Which solvable potential comes closest to the isochrone potential?

In the continuum in three dimensions, H = −½∇² + V(r) (ħ = 1, unit mass), with V(r) = −1/(1 + √(1 + r²)). With n radial nodes, bound the levels (n = 0, ℓ = 0), (n = 0, ℓ = 2), (n = 1, ℓ = 1) and (n = 2, ℓ = 0) by pointwise comparison with solvable potentials. Errors, in brackets, are relative to the binding energy.

Bounds are rounded outwards (lower ones down, upper ones up). Errors and the gap come from the printed numbers.

Let U be V plus the centrifugal term. If U − W ≥ c everywhere, min–max puts each level above c plus W's level, and U − W ≤ c puts it below. Each c is proved in interval arithmetic, for rounded parameters. Only some of the forms tried are listed. On each side the last is the best, leaving aside any that barely improves on a simpler one. Errors are measured from the middle of the node count's interval.

For n = 0, ℓ = 0, U = −1/(1 + √(1 + r²)), and a validated node count gives −0.16125 < E < −0.16124.
- The Coulomb form, W = ½[s(s − 1)/r² − b/r], has the level ½[−b²/(2n + 2s)²]. With s = 1 and b = 0.822: W = −0.411/r and U − W ≥ −0.1066, tightest at r ≈ 2.4. Adding ½[−(0.822/2)²] ≈ −0.0845 gives E ≥ −0.192 (19%).
- The Pöschl–Teller form, W = ½[α²s(s − 1)/sinh²(αr) − α²b(b + 1) sech²(αr)], has the level ½[−α²(b − s − 2n)²] if b > s + 2n. With α = 0.35, s = 0.93 and b = 1.7: W = −0.003987375/sinh²(0.35r) − 0.2811375 sech²(0.35r) and U − W ≥ −0.13366, tightest at r ≈ 1.0 and 4.2. Adding ½[−(0.35·0.77)²] ≈ −0.03632 gives E ≥ −0.1700 (5.4%).
- From below, the search found no gain from moving s away from 1 in the Coulomb form.
- Pöschl–Teller, with α = 0.2, s = 1 and b = 3.64: W = −0.337792 sech²(0.2r) and U − W ≤ 0.0004, tightest at r ≈ 3.1 and ∞. Adding ½[−(0.2·2.64)²] ≈ −0.13939 gives E ≤ −0.138 (14%).
- Kratzer, with s = 1.7 and b = 1.83: W = 0.595/r² − 0.915/r and U − W ≤ 0.0004, tightest at r ≈ 2.3 and ∞. Adding ½[−(1.83/3.4)²] ≈ −0.1448 gives E ≤ −0.144 (11%).
- The trigonometric Rosen–Morse form, W = ½[s(s − 1)α²/sin²(αr) − bα cot(αr)], has the level ½[−b²/(2n + 2s)² + α²(n + s)²] inside a wall at π/α. With α = 0.19, s = 1.36 and b = 1.13: W = 0.00883728/sin²(0.19r) − 0.10735 cot(0.19r) and U − W ≤ −0.1004, tightest at r ≈ 1.2 and 4.6. Adding ½[0.2584² − (1.13/2.72)²] ≈ −0.05291 gives E ≤ −0.1533 (4.9%).
The gap is 10%. This is how far the two best curves lie from U:
r | 0.85 | 1.8 | 3.4 | 5.5 | 8.4
probability inside r | 2% | 14% | 51% | 85% | 98%
Pöschl–Teller, below | 0.0026 | 0.0092 | 0.0026 | 0.0052 | 0.0311
trigonometric Rosen–Morse, above | 0.0149 | 0.0035 | 0.0017 | 0.0009 | 0.0169

For n = 0, ℓ = 2, U = −1/(1 + √(1 + r²)) + 3/r², and a validated node count gives −0.0445503 < E < −0.0445502.
- Coulomb, with s = 3 and b = 1.66: W = 3/r² − 0.83/r and U − W ≥ −0.00757, tightest at r ≈ 11. Adding ½[−(1.66/6)²] ≈ −0.03827 gives E ≥ −0.0459 (3.0%).
- Pöschl–Teller, with α = 0.089, s = 2.2 and b = 3.89: W = 0.01045572/sinh²(0.089r) − 0.07533702705 sech²(0.089r) and U − W ≥ −0.034137, tightest at r ≈ 6.7 and 15. Adding ½[−(0.089·1.69)²] ≈ −0.011312 gives E ≥ −0.04545 (2.0%).
- Pöschl–Teller, with α = 0.062, s = 3 and b = 7.48: W = 0.011532/sinh²(0.062r) − 0.1219132288 sech²(0.062r) and U − W ≤ 0.00007, tightest at r ≈ 12 and ∞. Adding ½[−(0.062·4.48)²] ≈ −0.03858 gives E ≤ −0.0385 (14%).
- Kratzer, with s = 3.34 and b = 1.99: W = 3.9078/r² − 0.995/r and U − W ≤ 0, tightest at r = ∞. Adding ½[−(1.99/6.68)²] ≈ −0.044373 gives E ≤ −0.04437 (0.40%).
- Trigonometric Rosen–Morse, with α = 0.011, s = 3.3 and b = 1.94: W = 0.000459195/sin²(0.011r) − 0.01067 cot(0.011r) and U − W ≤ −0.0019773, tightest at r ≈ 6.8 and 16. Adding ½[0.0363² − (1.94/6.6)²] ≈ −0.0425413 gives E ≤ −0.044518 (0.072%).

For n = 1, ℓ = 1, U = −1/(1 + √(1 + r²)) + 1/r², and a validated node count gives −0.040894 < E < −0.040893.
- Coulomb, with s = 2 and b = 1.66: W = 1/r² − 0.83/r and U − W ≥ −0.00757, tightest at r ≈ 11. Adding ½[−(1.66/6)²] ≈ −0.03827 gives E ≥ −0.0459 (12%).
- Pöschl–Teller, with α = 0.11, s = 1.45 and b = 4.32: W = 0.003947625/sinh²(0.11r) − 0.13904352 sech²(0.11r) and U − W ≥ −0.03982, tightest at r ≈ 3.2 and 17. Adding ½[−(0.11·0.87)²] ≈ −0.00458 gives E ≥ −0.0444 (8.6%).
- Pöschl–Teller, with α = 0.044, s = 2 and b = 9.25: W = 0.001936/sinh²(0.044r) − 0.0917785 sech²(0.044r) and U − W ≤ 0.00001, tightest at r ≈ 17 and ∞. Adding ½[−(0.044·5.25)²] ≈ −0.02668 gives E ≤ −0.0266 (35%).
- Kratzer, with s = 2.49 and b = 1.98: W = 1.85505/r² − 0.99/r and U − W ≤ 0.000084, tightest at r ≈ 6.7 and ∞. Adding ½[−(1.98/6.98)²] ≈ −0.0402337 gives E ≤ −0.04014 (1.8%).
- Trigonometric Rosen–Morse, with α = 0.017, s = 2.41 and b = 1.88: W = 0.00049102545/sin²(0.017r) − 0.01598 cot(0.017r) and U − W ≤ −0.004296, tightest at r ≈ 19. Adding ½[0.05797² − (1.88/6.82)²] ≈ −0.0363139 gives E ≤ −0.04060 (0.72%).

For n = 2, ℓ = 0, U = −1/(1 + √(1 + r²)), and a validated node count gives −0.03527 < E < −0.03526.
- Coulomb, with s = 1 and b = 1.66: W = −0.83/r and U − W ≥ −0.00757, tightest at r ≈ 11. Adding ½[−(1.66/6)²] ≈ −0.03827 gives E ≥ −0.0459 (30%).
- Pöschl–Teller, with α = 0.13, s = 0.72 and b = 5.34: W = −0.00170352/sinh²(0.13r) − 0.28607982 sech²(0.13r) and U − W ≥ −0.04208, tightest at r ≈ 1.2 and 18. Adding ½[−(0.13·0.62)²] ≈ −0.00325 gives E ≥ −0.0454 (29%).
- Pöschl–Teller, with α = 0.033, s = 1 and b = 10.9: W = −0.070627095 sech²(0.033r) and U − W ≤ 0.00003, tightest at r ≈ 23 and ∞. Adding ½[−(0.033·5.9)²] ≈ −0.01895 gives E ≤ −0.0189 (46%).
- Kratzer, with s = 1.88 and b = 1.97: W = 0.8272/r² − 0.985/r and U − W ≤ 0.00001, tightest at r ≈ 5.7 and ∞. Adding ½[−(1.97/7.76)²] ≈ −0.03222 gives E ≤ −0.0322 (8.7%).
- Trigonometric Rosen–Morse, with α = 0.025, s = 1.63 and b = 1.71: W = 0.00032090625/sin²(0.025r) − 0.021375 cot(0.025r) and U − W ≤ −0.00972, tightest at r ≈ 24. Adding ½[0.09075² − (1.71/7.26)²] ≈ −0.02362 gives E ≤ −0.0333 (5.6%).

By these comparisons, the step from (n = 0, ℓ = 2) up to (n = 1, ℓ = 1) is between 0.0001 and 0.0049, which proves their order.